Ising model on the stuffed kagome lattice, with J₁, J₁′, J₂ and Y

The infinite stuffed kagome lattice consists of the integer points (x, y), of type A where x and y are both even and B elsewhere, with metric R² = x² + xy + y². Each site has a spin σ = ±1, and H = Σ J σᵢσⱼ + Σ Y σᵢσⱼσₖσₗ, counting each pair once, with couplings labelled by symmetry class. Y acts on every image of the rhombus (0,0), (1,0), (0,1), (1,1) (3/2 per site).

class | R² | example | pairs per site
1 | 1 | (0,0) to (1,0), A–B | 3/2
1′ | 1 | (1,0) to (0,1), B–B | 3/2
2 | 3 | (0,0) to (1,1), A–B | 3/2

Bound the ground-state energy per site, E₀, for (J₁, J₁′, J₂, Y) = (4, 1, −2, −1), (−3, 2, −3, 1), (−6, 1, 3, −1) and (−12, −6, 3, 1).

With spatial averages C = ⟨σᵢσⱼ⟩ and U = ⟨σᵢσⱼσₖσₗ⟩, the energy per site is E = (3/2)J₁C₁ + (3/2)J₁′C₁′ + (3/2)J₂C₂ + (3/2)YU. An inequality that holds in every state of a small cluster can be averaged over all the cluster's symmetry images. That makes it a linear constraint on these moments in any configuration, periodic or not. Below, a, b, c, … are the values on a cluster's sites, in order, and brackets give the classes of their pairs. Each step adds a constraint that the last optimum violates, and minimizes E again. The steps were picked from a wider search, with the final certificate known.

For (4, 1, −2, −1), E = 6C₁ + (3/2)C₁′ − 3C₂ − (3/2)U. Term by term, E ≥ −12 at the moments (C₁, C₁′, C₂, U) = (−1, −1, 1, 1).
On the equilateral triangle a (0,0), b (1,0), c (0,1) [ab, ac in class 1; bc in 1′], ⟨(a+b+c)²⟩ = 3 + 4C₁ + 2C₁′ ≥ 1, as the sum is odd, so L₁ = 1 + 2C₁ + C₁′ ≥ 0. It was −2 at the last optimum; now linear programming gives E ≥ −9 at (−1, 1, 1, 1).
On the triangle a (0,0), b (1,0), c (1,1) [ab in 1; bc in 1′; ac in 2], (a+b−c)² ≥ 1 gives L₂ = 1 + C₁ − C₁′ − C₂ ≥ 0. It was −2; now E ≥ −7 at (−1/3, −1/3, 1, 1).
On the rhombus a (0,0), b (1,0), c (0,1), d (1,1) [ab, ac in 1; bc, bd, cd in 1′; ad in 2; abcd in U], ⟨(1−a)(1−b)(1−c)(1+d) + (1+a)(1+b)(1+c)(1−d)⟩ = 2 + 4C₁ − 2C₁′ − 2C₂ − 2U, so L₃ = 1 + 2C₁ − C₁′ − C₂ − U ≥ 0. It was −4/3; now E ≥ −6 at (0, −1, 1, 1).
On the sites of L₂, (b+c−a)² ≥ 1 gives L₄ = 1 − C₁ + C₁′ − C₂ ≥ 0. It was −1; now E ≥ −5 at (−1/3, −1/3, 1, −1/3).
The certificate is E + 5 = 2L₁ + (3/2)L₃ + L₄ + (1/2)(1 − C₂), in which no term is negative. From above, a search of periodic cells suggests σ = +1 only where x − y ≡ 0 mod 3 (12-site √3×√3 cell). Per cell 12 of 18, 12 of 18 and 0 of 18 pairs are antiparallel, which matches the optimum, so E₀ = −5.
Relative to the ordering energy (a uniformly random configuration’s energy minus this one’s), 5, the gap went 140%, 80%, 40%, 20%, 0, and dropping one constraint reopens it to 80% (L₁), 40% (L₃) or 20% (L₄). For general couplings the multipliers are (J₁ + J₁′ + Y)/2 on L₁, −3Y/2 on L₃, (2J₁′ − J₁ − 4Y)/2 on L₄ and (J₁ − 2J₁′ − 3J₂ + 7Y)/2 on (1 − C₂). Varying Y alone, the proof holds for −8/7 ≤ Y ≤ −1/2.

For (−3, 2, −3, 1), E = −(9/2)C₁ + 3C₁′ − (9/2)C₂ + (3/2)U. With L₁ to L₄, E ≥ −15/2 at (1, 1, 1, −1).
On the rhombus a (0,0), b (1,0), c (0,1), d (1,1), add these lines, whose means follow the arrows:
  −bc → −C₁′
  −ad → −C₂
  abcd → U
Over 2⁴ states the least sum is −1, so L₅ = 1 − C₁′ − C₂ + U ≥ 0. It was −2; now E ≥ −6 at (1, 0, 0, −1).
On the sites of L₁, (b+c−a)² ≥ 1 gives L₆ = 1 − 2C₁ + C₁′ ≥ 0. It was −1; now E ≥ −11/2 at (1/3, −1/3, 1/3, −1).
The certificate is E + 11/2 = (7/2)L₄ + L₅ + (1/2)L₆ + (1/2)(1 + U). Take σ = +1 only at (1,1), with periods (2,0), (0,2) (4-site cell). Per cell 2 of 6, 4 of 6 and 2 of 6 pairs are antiparallel, which matches the optimum, so E₀ = −11/2.
Relative to the ordering energy, 11/2, the gap went 36%, 9.1%, 0, and dropping one constraint reopens it to 64% (L₄), 36% (L₅) or 9.1% (L₆). As C₁ = 1/3 + (1/3)L₄ − (1/3)L₅ − (2/3)L₆ + (1/3)(1 + U), any configuration within ε of E₀ has 1/3 − (4/3)ε ≤ C₁ ≤ 1/3 + (2/3)ε.

For (−6, 1, 3, −1), E = −9C₁ + (3/2)C₁′ + (9/2)C₂ − (3/2)U. With L₁ to L₆, E ≥ −27/2 at (1, 1, −1, 1).
On the sites of L₂, (a−b+c)² ≥ 1 gives L₇ = 1 − C₁ − C₁′ + C₂ ≥ 0. It was −2; now E ≥ −19/2 at (1/3, −1/3, −1, 1).
On the sites of L₅, add:
  −bc → −C₁′
  ad → C₂
  −abcd → −U
Over 2⁴ states the least sum is −1, so L₈ = 1 − C₁′ + C₂ − U ≥ 0. It was −2/3; now E ≥ −17/2 at (1/3, −1/3, −1, 1/3).
The certificate is E + 17/2 = 4L₆ + L₇ + (3/2)L₈ + 2(1 + C₂). Take σ = +1 only at (0,0), (0,1), (3,1), (0,2), (1,2), with periods (2,2), (−2,4) (12-site √3×√3 cell). Per cell 6 of 18, 12 of 18 and 18 of 18 pairs are antiparallel, which matches the optimum, so E₀ = −17/2.
Relative to the ordering energy, 17/2, the gap went 59%, 12%, 0, and dropping one constraint reopens it to 94% (L₆), 24% (L₇) or 12% (L₈). For general couplings the multipliers are (J₁′ − J₁ − Y)/2 on L₆, (2Y − J₁ − 2J₁′)/2 on L₇, −3Y/2 on L₈ and (J₁ + 2J₁′ + 3J₂ + Y)/2 on (1 + C₂). Varying Y alone, the proof holds for −2 ≤ Y ≤ 0.

For (−12, −6, 3, 1), E = −18C₁ − 9C₁′ + (9/2)C₂ + (3/2)U. With L₁ to L₈, E ≥ −21 at (1, 1, 1, 1).
The certificate is E + 21 = (3/2)L₅ + 6L₇ + 12(1 − C₁) + (3/2)(1 − C₁′). Take σ = +1 everywhere. Per cell 0 of 6, 0 of 6 and 0 of 6 pairs are antiparallel, which matches the optimum, so E₀ = −21.
Relative to the ordering energy, 21, dropping one constraint reopens the gap to 14% (L₅) or 57% (L₇). As C₂ = 1 + L₇ − (1 − C₁) − (1 − C₁′), and C₂ ≤ 1 always, any configuration within ε of E₀ has 1 − (2/3)ε ≤ C₂ ≤ 1.

The searches whose results were kept took 0.5 s.